A lower bound worked in full for H₂SiP with Si–H1 at 2.2 Å, (3e, 3o)

The model geometry is planar C2v, with these bond lengths in Å: Si–P 2.07; each Si–H 1.49. Angle: H1–Si–H2 112°. From there Si–H1 is set to 2.2 Å, the pieces moving rigidly. H is the Coulomb Hamiltonian of 3 electrons in the 3 natural orbitals of a ²A′ CASSCF/cc-pVDZ solution, with 14 inner orbitals (11 a′, 3 a″) kept full.

Orbitals (Cs labels; main atomic weights):
1 (a′): σ(Si–H1); H1 1s 50%, Si 3p 36%
2 (a′): P 3p
3 (a′): σ*(Si–H1); H1 1s 44%, Si 3p 29%

With E_pq = Σ_σ a†_pσ a_qσ, and leaving out the constant energy of the nuclei and inner orbitals, H = Σ h_pq E_pq + ½ Σ (pq|rs)(E_pq E_rs − δ_qr E_ps). The integrals below, rounded to whole millihartrees (mEh), define this finite model, whose lower bounds say nothing about the continuum. Those not related to them by permutation symmetry are zero.
h₁₁ = −1037, h₂₂ = −725, h₃₃ = −769, h₁₂ = −18, h₁₃ = 24, h₂₃ = 54
(11|11) = 432, (22|22) = 384, (33|33) = 443, (11|22) = 192, (11|33) = 425, (22|33) = 203
(12|12) = 18, (13|13) = 131, (23|23) = 20
(11|12) = 43, (11|13) = −54, (11|23) = −46, (12|13) = −32, (12|22) = −32, (12|23) = −14, (12|33) = 40, (13|22) = 22, (13|23) = 29, (13|33) = −56, (22|23) = 34, (23|33) = −46

Enclose its lowest doublet energy E by a trial state and a certificate short enough to check.

Energy bounds are rounded outwards (lower ones down, upper ones up), and floors on eigenvalues and the certificate's constant are rounded down. Gaps come from the printed energies.

The determinant Φ with occupations |210⟩ has E₀ = 2h₁₁ + h₂₂ + (11|11) + 2(11|22) − (12|12) = −2001. These orthogonal functions have its spin:
E₃₁²Φ/2, with coupling to Φ (13|13) = 131, lies −2h₁₁ + 2h₃₃ − (11|11) + (33|33) − 2(11|22) + 2(22|33) + (12|12) − (23|23) = 567 above it
E₂₁E₃₁Φ, with coupling to Φ (12|13) = −32, lies −2h₁₁ + h₂₂ + h₃₃ − (11|11) + (22|22) − 2(11|22) + 2(22|33) + (12|12) − (23|23) = 552 above it
E₃₁E₃₂Φ, with coupling to Φ (13|23) = 29
E₃₂E₂₁Φ, with squared norm 2 and coupling to Φ h₁₃ + (11|13) + (12|23) + (13|22) = −22
On Φ and these, H − E₀ has the lower triangle [0; 131, 567; −32, 42, 552; 29, −33, 14, 588; −22, 18, 68, −44, 471]. The coefficients 1, −0.23, 0.07, −0.06, 0.04 give E ≤ −2001 − 36.5305/1.0646 ≤ −2035.31. Full CI, which is numerically exact, gives E ≤ −2035.821, so the correlation energy E₀ − E is 34.821 mEh.

On 3 electrons, H is a sum over pairs of K = (h + h′)/2 + v, where h and h′ act on the pair's two electrons and v is their repulsion. A doublet has on average 1.5 singlet and 1.5 triplet pairs. Each costs at least K's lowest eigenvalue for its spin (the D condition). The normalized pair 11 has 2×(−1037)/2 + 432 = −605.0, and 12 has (−1037 − 725)/2 + 192 ± 18. Here are K's blocks, as rounded lower triangles, each with a floor on its eigenvalues that was proved by exact elimination.
Singlet 11, 12, 13, 22, 23, 33: [−605.0; 48.1, −671.0; −59.4, −51.0, −347.0; 18.0, −58.0, −19.8, −341.0; −45.3, 20.0, 60.0, 86.3, −524.0; 131.0, 41.0, −62.2, 20.0, −26.9, −326.0] ≥ −725.9
Triplet 12, 13, 23: [−707.0; 13.0, −609.0; −48.0, 2.0, −564.0] ≥ −723.2
So E ≥ −1.5×725.9 − 1.5×723.2 ≥ −2173.7, a gap of 396% of the correlation energy.

Holes give the Q condition. The full shell has the Fock elements F₁₁ = −1037 + 432 + 2×192 − 18 + 2×425 − 131 = 480, F₂₂ = −725 + 384 + 2×192 − 18 + 2×203 − 20 = 411, F₃₃ = −769 + 443 + 2×425 − 131 + 2×203 − 20 = 779, F₁₂ = 44, F₁₃ = −28 and F₂₃ = −18, and the energy tr(h + F) = −861. Its 3 holes have −F for h and the same repulsion, and form 1.5 singlet and 1.5 triplet pairs.
Singlet 11, 12, 13, 22, 23, 33: [−48.0; 29.7, −235.5; −56.6, −69.0, −73.5; 18.0, −76.4, −19.8, −27.0; −45.3, 22.0, 47.0, 60.8, −372.0; 131.0, 41.0, −59.4, 20.0, −52.3, −336.0] ≥ −438.5
Triplet 12, 13, 23: [−271.5; −5.0, −335.5; −50.0, −11.0, −412.0] ≥ −429.6
So E ≥ −861 − 1.5×438.5 − 1.5×429.6 ≥ −2163.2, a gap of 366%.

Subtracting squares first does better. Let γ_pq = ⟨E_pq⟩ and Γ_pq,rs = Σ_στ ⟨a†_pσ a†_qτ a_sτ a_rσ⟩ = Γ_qp,sr = Γ_rs,pq in a real state, so that ⟨H⟩ = Σ h_pq γ_pq + ½ Σ (pr|qs) Γ_pq,rs. ‖B‖² is ⟨B†B⟩ summed over any spin components, and P†_pq = a†_p↑a†_q↓ + a†_q↑a†_p↓ (one term if p = q).
s₁ = ‖P†₁₁ + 0.25P†₁₂ + 0.25P†₃₃ − 0.11P†₂₃‖² = 1.2117 − 1.0625γ₁₁ − 0.0746γ₂₂ − 0.0746γ₃₃ − 0.5γ₁₂ + 0.055γ₁₃ + 0.055γ₂₃ + 0.5Γ₁₁,₁₁ + 0.0625Γ₁₂,₁₂ + 0.0625Γ₁₂,₂₁ + 0.0121Γ₂₃,₂₃ + 0.0121Γ₂₃,₃₂ + 0.03125Γ₃₃,₃₃ + 0.5Γ₁₁,₁₂ − 0.22Γ₁₁,₂₃ + 0.25Γ₁₁,₃₃ − 0.055Γ₁₂,₂₃ − 0.055Γ₁₂,₃₂ + 0.125Γ₁₂,₃₃ − 0.055Γ₂₃,₃₃
s₂ = ‖P†₁₃ − 0.87P†₁₁ − 0.31P†₂₂ − 0.22P†₃₃‖² = 2.9014 − 1.7569γ₁₁ − 0.0961γ₂₂ − 1.0484γ₃₃ + 2.18γ₁₃ + 0.37845Γ₁₁,₁₁ + Γ₁₃,₁₃ + Γ₁₃,₃₁ + 0.04805Γ₂₂,₂₂ + 0.0242Γ₃₃,₃₃ − 1.74Γ₁₁,₁₃ + 0.2697Γ₁₁,₂₂ + 0.1914Γ₁₁,₃₃ − 0.62Γ₁₃,₂₂ − 0.44Γ₁₃,₃₃ + 0.0682Γ₂₂,₃₃
s₃ = ‖P†₂₂ − 0.2P†₁₂‖² = 1.08 − 0.04γ₁₁ − 1.04γ₂₂ + 0.4γ₁₂ + 0.04Γ₁₂,₁₂ + 0.04Γ₁₂,₂₁ + 0.5Γ₂₂,₂₂ − 0.4Γ₁₂,₂₂
s₄ = ‖P†₁₃ − 0.48P†₁₂ + 0.09P†₂₃‖² = 2.477 − 1.2304γ₁₁ − 0.2385γ₂₂ − 1.0081γ₃₃ − 0.18γ₁₂ + 0.0864γ₁₃ + 0.96γ₂₃ + 0.2304Γ₁₂,₁₂ + 0.2304Γ₁₂,₂₁ + Γ₁₃,₁₃ + Γ₁₃,₃₁ + 0.0081Γ₂₃,₂₃ + 0.0081Γ₂₃,₃₂ − 0.96Γ₁₂,₁₃ − 0.0864Γ₁₂,₂₃ − 0.96Γ₁₂,₃₁ − 0.0864Γ₁₂,₃₂ + 0.18Γ₁₃,₂₃ + 0.18Γ₁₃,₃₂
s₅ = ‖P†₂₂ − 0.46P†₁₁ − 0.11P†₁₃ − 0.11P†₃₃‖² = 1.2479 − 0.2237γ₁₁ − γ₂₂ − 0.0242γ₃₃ − 0.1254γ₁₃ + 0.1058Γ₁₁,₁₁ + 0.0121Γ₁₃,₁₃ + 0.0121Γ₁₃,₃₁ + 0.5Γ₂₂,₂₂ + 0.00605Γ₃₃,₃₃ + 0.1012Γ₁₁,₁₃ − 0.46Γ₁₁,₂₂ + 0.0506Γ₁₁,₃₃ − 0.22Γ₁₃,₂₂ + 0.0242Γ₁₃,₃₃ − 0.11Γ₂₂,₃₃

In ⟨H⟩ − 207.3s₁ − 80.5s₂ − 61.6s₃ − 50s₄ − 5s₅, these coefficients change:
constant: −1.2117×207.3 − 2.9014×80.5 − 1.08×61.6 − 2.477×50 − 1.2479×5 ≥ −681.37
γ₁₁: −1037 + 1.0625×207.3 + 1.7569×80.5 + 0.04×61.6 + 1.2304×50 + 0.2237×5 ≈ −610.21
γ₂₂: −725 + 0.0746×207.3 + 0.0961×80.5 + 1.04×61.6 + 0.2385×50 + 5 ≈ −620.81
γ₃₃: −769 + 0.0746×207.3 + 1.0484×80.5 + 1.0081×50 + 0.0242×5 ≈ −618.61
γ₁₂: −36 + 0.5×207.3 − 0.4×61.6 + 0.18×50 = 52.01
γ₁₃: 48 − 0.055×207.3 − 2.18×80.5 − 0.0864×50 + 0.1254×5 ≈ −142.58
γ₂₃: 108 − 0.055×207.3 − 0.96×50 ≈ 48.6
Γ₁₁,₁₁: 216 − 0.5×207.3 − 0.37845×80.5 − 0.1058×5 ≈ 81.36
Γ₁₂,₁₂: 192 − 0.0625×207.3 − 0.04×61.6 − 0.2304×50 ≈ 165.06
Γ₁₂,₂₁: 18 − 0.0625×207.3 − 0.04×61.6 − 0.2304×50 ≈ −8.94
Γ₁₃,₁₃: 425 − 80.5 − 50 − 0.0121×5 ≈ 294.44
Γ₁₃,₃₁: 131 − 80.5 − 50 − 0.0121×5 ≈ 0.44
Γ₂₂,₂₂: 192 − 0.04805×80.5 − 0.5×61.6 − 0.5×5 ≈ 154.83
Γ₂₃,₂₃: 203 − 0.0121×207.3 − 0.0081×50 ≈ 200.09
Γ₂₃,₃₂: 20 − 0.0121×207.3 − 0.0081×50 ≈ 17.09
Γ₃₃,₃₃: 221.5 − 0.03125×207.3 − 0.0242×80.5 − 0.00605×5 ≈ 213.04
Γ₁₁,₁₂: 86 − 0.5×207.3 = −17.65
Γ₁₁,₁₃: −108 + 1.74×80.5 − 0.1012×5 ≈ 31.56
Γ₁₁,₂₂: 18 − 0.2697×80.5 + 0.46×5 ≈ −1.41
Γ₁₁,₂₃: −64 + 0.22×207.3 ≈ −18.39
Γ₁₁,₃₃: 131 − 0.25×207.3 − 0.1914×80.5 − 0.0506×5 ≈ 63.51
Γ₁₂,₁₃: −92 + 0.96×50 = −44
Γ₁₂,₂₂: −64 + 0.4×61.6 = −39.36
Γ₁₂,₂₃: −28 + 0.055×207.3 + 0.0864×50 ≈ −12.28
Γ₁₂,₃₁: −64 + 0.96×50 = −16
Γ₁₂,₃₂: 44 + 0.055×207.3 + 0.0864×50 ≈ 59.72
Γ₁₂,₃₃: 58 − 0.125×207.3 ≈ 32.09
Γ₁₃,₂₂: −28 + 0.62×80.5 + 0.22×5 = 23.01
Γ₁₃,₂₃: 80 − 0.18×50 = 71
Γ₁₃,₃₂: 58 − 0.18×50 = 49
Γ₁₃,₃₃: −112 + 0.44×80.5 − 0.0242×5 ≈ −76.7
Γ₂₂,₃₃: 20 − 0.0682×80.5 + 0.11×5 ≈ 15.06
Γ₂₃,₃₃: −92 + 0.055×207.3 ≈ −80.6
Sharing each, unrounded, among its equal moments gives new integrals, and a new K.
Singlet 11, 12, 13, 22, 23, 33: [−447.50; 5.91, −459.39; −28.09, −17.85, −319.53; −1.41, −9.44, 16.27, −311.15; −13.01, −11.92, 73.00, 65.27, −402.54; 63.51, 22.69, −104.65, 15.06, −39.81, −192.53] ≥ −462.69
Triplet 12, 13, 23: [−441.51; −1.85, −320.41; −0.35, 24.00, −436.71] ≥ −441.55
So E ≥ −681.37 − 1.5×462.69 − 1.5×441.55 = −2037.73, a gap of 5.5%, and with the short trial state −2037.73 ≤ E ≤ −2035.31.

What each square buys, with the weights optimized afresh each time:
square | E ≥ with those up to it | E ≥ with all but it
s₁ | −2121.2 | −2066.2
s₂ | −2060.7 | −2096.5
s₃ | −2054.9 | −2060.2
s₄ | −2038.2 | −2054.9
s₅ | −2037.7 | −2038.2

A semidefinite program over all squares of aa, a†a† and a†a (DQG) certifies −2035.939 (a gap of 0.34%, in 0.02 s). Adding T1 and T2′, the sums of two squares of cubic operators whose three-electron terms cancel, gives −2035.822 (exact but for rounding).